Freezing one spin at a time: a lower bound for an octahedron in the Hubbard model

The six sites have one orbital each, and the 12 bonds are 1–2–3–4–5, 1–4, 1–5, 1–6, 2–5, 2–6, 3–5, 3–6 and 4–6. The Hamiltonian is H = −t Σ hᵢⱼ + U Σ nᵢ↑nᵢ↓, where hᵢⱼ = Σσ (c†ᵢσ cⱼσ + h.c.) hops along a bond. Here t = 1 and U = 4, so energies are in units of t.

We bound E₀, the lowest energy of this finite lattice model with six electrons, from below using only 6×6 matrices.

Bounds are rounded outwards (lower ones down, upper ones up, after a tiny safety margin that can shift even round values), unless marked “about”. Percentages come from the printed numbers.

The one-electron levels are −4, 0 (three times) and 2 (twice), so six free electrons leave an open shell, with four in the three orbitals at 0. Minimizing the one-body part and the interaction separately gives about −8.00. From above, the best determinant found, which breaks spin symmetry with |n↑ − n↓| up to 0.78, gives −3.494 and a Lanczos vector of spin 0 over 400 determinants gives E₀ ≤ −3.992, a correlation energy of 0.498.

Every multiplet has a state with three electrons of each spin. Write H = H↑ + H↓, where H↑ has the up spins' one-body terms and half of the interaction. The down electrons don't move in H↑ (a Falicov–Kimball model), so its minimum is found by freezing them on three sites, raising those by 2, and filling the lowest three levels. H↓ has the same minimum. There are 20 patterns, in 2 symmetry classes, and all were bounded in interval arithmetic in <0.01 s. A bond is cut if just one of its ends holds a frozen electron.

frozen on | equivalent patterns | bonds cut | moving electrons there | energy ≥
{1, 2, 3} | 12 | 8 | 0.56 | −2.4432
{1, 2, 5} | 8 | 6 | 0.57 | −2.0645

With {1, 2, 3} frozen, the filled levels are −3.188, 0 and 0.744, and the next is 2.000. No pattern cuts more than its eight bonds. Before rounding, the filled levels add up to the table's first energy, so E₀ ≥ 2×(−2.4432) = −4.8864. That closes 78% of the distance from −8.00 to the upper bound and leaves 180% of the correlation energy. A term Σ wᵢ(nᵢ↑ − nᵢ↓) can be moved from one half to the other, but all sites are equivalent and the bound is concave in w, so that gains nothing. For other U and electron numbers N the same steps give:

U | N | a lowest pattern at w = 0 | bonds cut | E₀ ≥ | E₀ ≤ (determinant)
−4 | 6 | {1, 2, 3} | 8 | −16.887 | −15.686
0.5 | 6 | {1, 2, 3} | 8 | −7.514 | −7.338
2 | 6 | {1, 2, 3} | 8 | −6.223 | −5.417
8 | 6 | {1, 2, 3} | 8 | −3.255 | −1.930
16 | 6 | {1, 2, 3} | 8 | −1.869 | −0.994
4 | 2 | {1} | 4 | −7.518 | −7.333
4 | 4 | {1, 2} | 6 | −7.010 | −6.295
4 | 8 | {1, 2, 3, 5} | 6 | 1.570 | 2.501
4 | 10 | {1, 2, 3, 4, 5} | 4 | 11.999 | 12.001